Ground state of 18 particles with the Yukawa repulsion exp(−r)/r on a sphere under gravity

18 identical classical particles lie on the sphere ρ² + z² = 1, each with the energy U = 2(1 + z) (ρ is the distance from the z axis). Each of the 153 pairs adds v = exp(−r)/r, with r the straight-line distance. Enclose the lowest energy E₀ over all configurations.

Bounds are rounded outwards (lower ones down, upper ones up). Gaps come from the printed bounds.

The tangent in r² at r = 1.46 gives v ≥ 0.35471 − 0.091787r² (rounded outwards). All points lie in a ball of squared radius 1, so Σ_pairs r² ≤ 324, while U ≥ 0, and E₀ ≥ 24.5.

The best of 600 numerical descents (point group Cs), with its particles grouped by place on the meridian, and with distances and energies from the unrounded positions:
particles | ρ | z | azimuths φ (°) | nearest r | ΣU | Σv within
4 | 0.76 to 0.84 | 0.54 to 0.65 | 41 135 221 307 | 0.85 to 0.9 | 12.6676 | 1.3532
8 | 0.92 to 1 | −0.4 to −0.01 | 0 41 83 126 175 221 268 317 | 0.68 to 0.78 | 13.0075 | 7.0816
5 | 0.63 to 0.66 | −0.77 to −0.75 | 84 157 221 285 358 | 0.67 | 2.3641 | 4.3762
1 | 0.058 | −0.998 | 41 | 0.666 | 0.0034 | 0
Pairs between rows add 7.1106 (1 with 2), 2.3631 (1 with 3), 0.3800 (1 with 4), 12.2236 (2 with 3), 1.8218 (2 with 4), 3.6188 (3 with 4). The total, verified and rounded up, gives E₀ ≤ 68.372.

Let K(x, x′) = Σ_m K_m(s, s′) cos m(φ − φ′), s being the place on the meridian. If each K_m is a positive semidefinite form in a few functions of s, then Σ_ij K, with i = j included, is a sum of squares. Subtracting it and sharing the one-body terms among the pairs gives E₀ ≥ 153 min [v − 2K(x, x′) + W(x) + W(x′)] with W = [U − K(x, x)]/17. With functions adapted to the trial configuration above, a semidefinite program picks K at sampled positions, and the minimum is then bounded rigorously on small cells that cover all positions. Its dual, the relaxed optimum, is a pair distribution that no configuration need have. The table gives its (uncertified) particle count and mean z in zones cut midway between the rows above. Gaps are relative to 18a|v′(a)| = 21.3, with a = 0.710 the median nearest distance.
functions for m = 0, 1, … | relaxed optimum | lower bound | gap | seconds
4 3 1 | 3.98 at 0.45, 3.98 at −0.3, 9.95 at −0.66, 0.09 at −0.98 | 59.92 | 40% | 5.7
6 3 3 1 1 | 4.39 at 0.46, 7.85 at −0.33, 5.13 at −0.79, 0.63 at −0.99 | 64.74 | 17% | 6.6
8 5 4 4 3 1 1 | 3.41 at 0.56, 9.43 at −0.22, 3.89 at −0.76, 1.27 at −0.98 | 67.656 | 3.4% | 7.4
11 8 7 6 5 4 4 2 1 | 4.19 at 0.55, 7.78 at −0.2, 5.11 at −0.76, 0.92 at −0.99 | 68.224 | 0.69% | 9.0
13 12 10 9 8 7 7 6 5 4 2 1 1 | 3.93 at 0.56, 7.99 at −0.18, 5.12 at −0.75, 0.96 at −0.98 | 68.242 | 0.61% | 17

Of the best kernel's gap of 0.130 (with shares from unrounded values), 29% is the trial's Σ_ij K, led by m = 1 (8%), m = 5 (5%), m = 3 (4%) and m = 4 (4%). Passing from sampled positions to whole cells loses 20%, and the rest is pairs above the minimum.

The number n of particles with z > cos(7π/8) ≈ −0.924 is 17 in the trial and 16.97 in the best kernel's relaxed optimum. Adding up the table's zones by their means would give 17.04, but the cut runs through a zone. Once n is fixed, pairs with two, one or no particles there can have separate minima. For n = 17 a new kernel gives 136 × 0.446059 + 17 × 0.446025 ≥ 68.246. One more kernel is made for n = 0 to 16 together and one for n = 18 (43 s in all), and each n takes the best bound from any kernel, the earlier ones included:
n | E, at least
0 | 68.373
1 | 68.369
2 | 68.365
3 | 68.360
4 | 68.355
5 | 68.349
6 | 68.342
7 | 68.335
8 | 68.328
9 | 68.320
10 | 68.311
11 | 68.302
12 | 68.293
13 | 68.282
14 | 68.272
15 | 68.261
16 | 68.249
17 | 68.246
18 | 68.259
Bounds above 68.372 rule out all but n = 1 to 18 for a ground state. In all, 68.246 ≤ E₀ ≤ 68.372, a gap of 0.59% against the tangent's 206%.